Is there a complete gap above band 1 of a hexagonal lattice with plane group p3?

An atom in the infinite continuum has H = −∇² + V with

V = −0.8 [cos x + cos y + cos(x − y)] + 0.8 [cos(2x − y) + cos(x − 2y) + cos(x + y)] − 0.6 [sin(2x − y) − sin(x − 2y) − sin(x + y)] + 0.8 [sin 2x − sin 2y − sin(2x − 2y)].

The coordinates are the phases bᵢ·r of the cell's reciprocal basis, so ∇² = ∂x² + ∂x∂y + ∂y², with energies in units of ħ²b₁²/2m. Reciprocal vectors G = (h, j) have integer entries, and |G|² = h² + hj + j². Bound Δ = min E₂(k) − max E₁(k), over the whole Brillouin zone of the primitive cell.

Bounds are rounded outwards (lower ones down, upper ones up), and squared distances are rounded up. Percentages and bounds on Δ come from the printed numbers, unless marked “before rounding” or “by slope”.

Term by term V ≥ −(0.8×3 + 0.8×3 + 0.6×3 + 0.8×3) = −9, and subdividing the cell proves V ≥ v = −3.89. Treated as separate oscillators (uncertified), the wells give no gap above band 1, to the digits shown.

well at (in units of π) | per primitive cell | V | curvatures κ | quanta √(2κ) | lowest level
(0.62, 0.44) | 3 | −3.89 | 4.38, 7.82 | 2.96, 3.95 | −0.44

Symmetry and time reversal leave 1/6 of the zone, a triangle with corners Γ = (0, 0), K′ = (2/3, −1/3) and K = (1/3, 1/3), where |k|² ≤ 1/3. Plane waves up to a cutoff give upper bounds. On the rest H(k) ≥ d(G) = (|G| − |k|max)² − 3.89. If every d exceeds −0.7, subtracting Σ V|G⟩⟨G|V/(d + 0.7) over them (Schur) gives a lower matrix, whose levels below −0.7 are lower bounds at every k. Where a coarse search puts the edges, the two matrices give:

G² up to | waves | least d | E₁ at K′ | E₂ at K′
3 | 13 | (√4 − 0.577)² − 3.89 ≈ −1.9 | ≤ −0.793, no lower bound | ≤ −0.516, no lower bound
4 | 19 | (√7 − 0.577)² − 3.89 ≈ 0.4 | [−2.055, −0.938] | [−1.823, −0.736]
13 | 55 | (√16 − 0.577)² − 3.89 ≈ 7.8 | [−1.1151, −1.1099] | [−0.8979, −0.8913]
27 | 97 | (√28 − 0.577)² − 3.89 ≈ 18.3 | [−1.113337, −1.113284] | [−0.89562, −0.89546]
49 | 187 | (√52 − 0.577)² − 3.89 ≈ 40.1 | [−1.113325, −1.113324] | [−0.895586, −0.895585]

With 187 waves, the symmetry points and corners show that Δ ≤ −0.895 + 1.114 = 0.219:

k | levels for V = 0 | E₁ | E₂
Γ | 0, 1 (×6) | [−1.159, −1.158] | [−0.834, −0.833]
M = (1/2, 0) | 1/4 (×2) | [−1.120, −1.119] | [−0.893, −0.892]
K′ | 1/3 (×3) | [−1.114, −1.113] | [−0.896, −0.895]

In between, use that H(k) − |k|² is affine in k. Cut the domain into six cells and freeze the lowest state of each centre. Its energy is at least E₁ and convex in k, so the corners prove E₁ ≤ −1.075:

corners | top Ritz value there
Γ, (1/3, −1/6), (1/6, 1/6) | −1.137, −1.113, −1.113
(1/6, 1/6), (1/3, −1/6), (1/3, 1/12) | −1.122, −1.112, −1.115
(1/6, 1/6), (1/3, 1/12), K | −1.116, −1.116, −1.075
(1/3, −1/6), (1/2, 0), (1/3, 1/12) | −1.107, −1.097, −1.117
(1/3, −1/6), K′, (1/2, 0) | −1.102, −1.080, −1.091
(1/3, 1/12), (1/2, 0), K | −1.113, −1.103, −1.081

For E₂, cut the domain afresh, and in each cell add to the lower matrix a large multiple of the projector on the centre's lowest state. That has rank one, so the least eigenvalue μ is still at most E₂. For any point c, μ − |k − c|² is concave in k, so its least value at the corners bounds the whole cell. With rounded entries this gives E₂ ≥ −0.928:

corners | μ there | c | squared distance to c | least difference
Γ, (1/3, −1/6), (1/6, 1/6) | −0.841, −0.874, −0.876 | (0.23, 0) | 0.053, 0.022, 0.022 | −0.898
(1/6, 1/6), (1/3, −1/6), (1/3, 1/12) | −0.869, −0.870, −0.888 | (0.33, 0) | 0.028, 0.028, 0.008 | −0.898
(1/6, 1/6), (1/3, 1/12), K | −0.876, −0.885, −0.911 | (0.29, 0.28) | 0.043, 0.033, 0.008 | −0.919
(1/3, −1/6), (1/2, 0), (1/3, 1/12) | −0.875, −0.905, −0.884 | (0.45, −0.05) | 0.041, 0.008, 0.016 | −0.916
(1/3, −1/6), K′, (1/2, 0) | −0.883, −0.907, −0.901 | (0.55, −0.18) | 0.045, 0.020, 0.026 | −0.928
(1/3, 1/12), (1/2, 0), K | −0.890, −0.894, −0.907 | (0.4, 0.19) | 0.023, 0.028, 0.016 | −0.923

Conversely, E₁ ≥ −1.1133249 at K and E₂ ≤ −0.8955851 there too, so Δ ≤ 0.2177398. The slack is the distance to that, as a share of its size. Now bisect the worst cell repeatedly, each half keeping its parent's bound if that is better. Here the corner values and distances aren't rounded. For comparison, the last column uses only that √(E + 3.89) has slope at most 1 in k, with at least as many cells.

cells | max E₁ ≤ | min E₂ ≥ | Δ ≥ | slack | time | Δ ≥, by slope
1 + 1 | −1.000 | −1.030 | −0.030 | 114% | 78 ms | −2.011
6 + 6 | −1.075 | −0.927 | 0.148 | 32% | 0.6 s | −0.953
24 + 24 | −1.1091 | −0.8993 | 0.2098 | 3.6% | 2.3 s | −0.369
100 + 100 | −1.113270 | −0.895588 | 0.217682 | 0.027% | 9.1 s | −0.074
400 + 100 | −1.1133247 | −0.8955872 | 0.2177375 | 0.0011% | 15 s | 0.076

So 0.2177375 ≤ Δ ≤ 0.2177398, and the gap is complete. Before rounding, the cutoff's uncertainty in the two levels behind the upper bound makes up 4.1% of this interval. Discarding the cells whose bounds rule them out puts the maximum within 0.0046 of K and the minimum within 0.073 of K, up to symmetry.

The same proof at other depths gives:

V scaled by | max E₁ | min E₂ | Δ
0.25 | [0.086, 0.088] | [0.243, 0.244] | [0.155, 0.158]
0.5 | [−0.244, −0.242] | [0.012, 0.014] | [0.254, 0.258]
0.75 | [−0.647, −0.646] | [−0.391, −0.390] | [0.255, 0.257]
1 | [−1.1133249, −1.1133247] | [−0.8955872, −0.8955851] | [0.2177375, 0.2177398]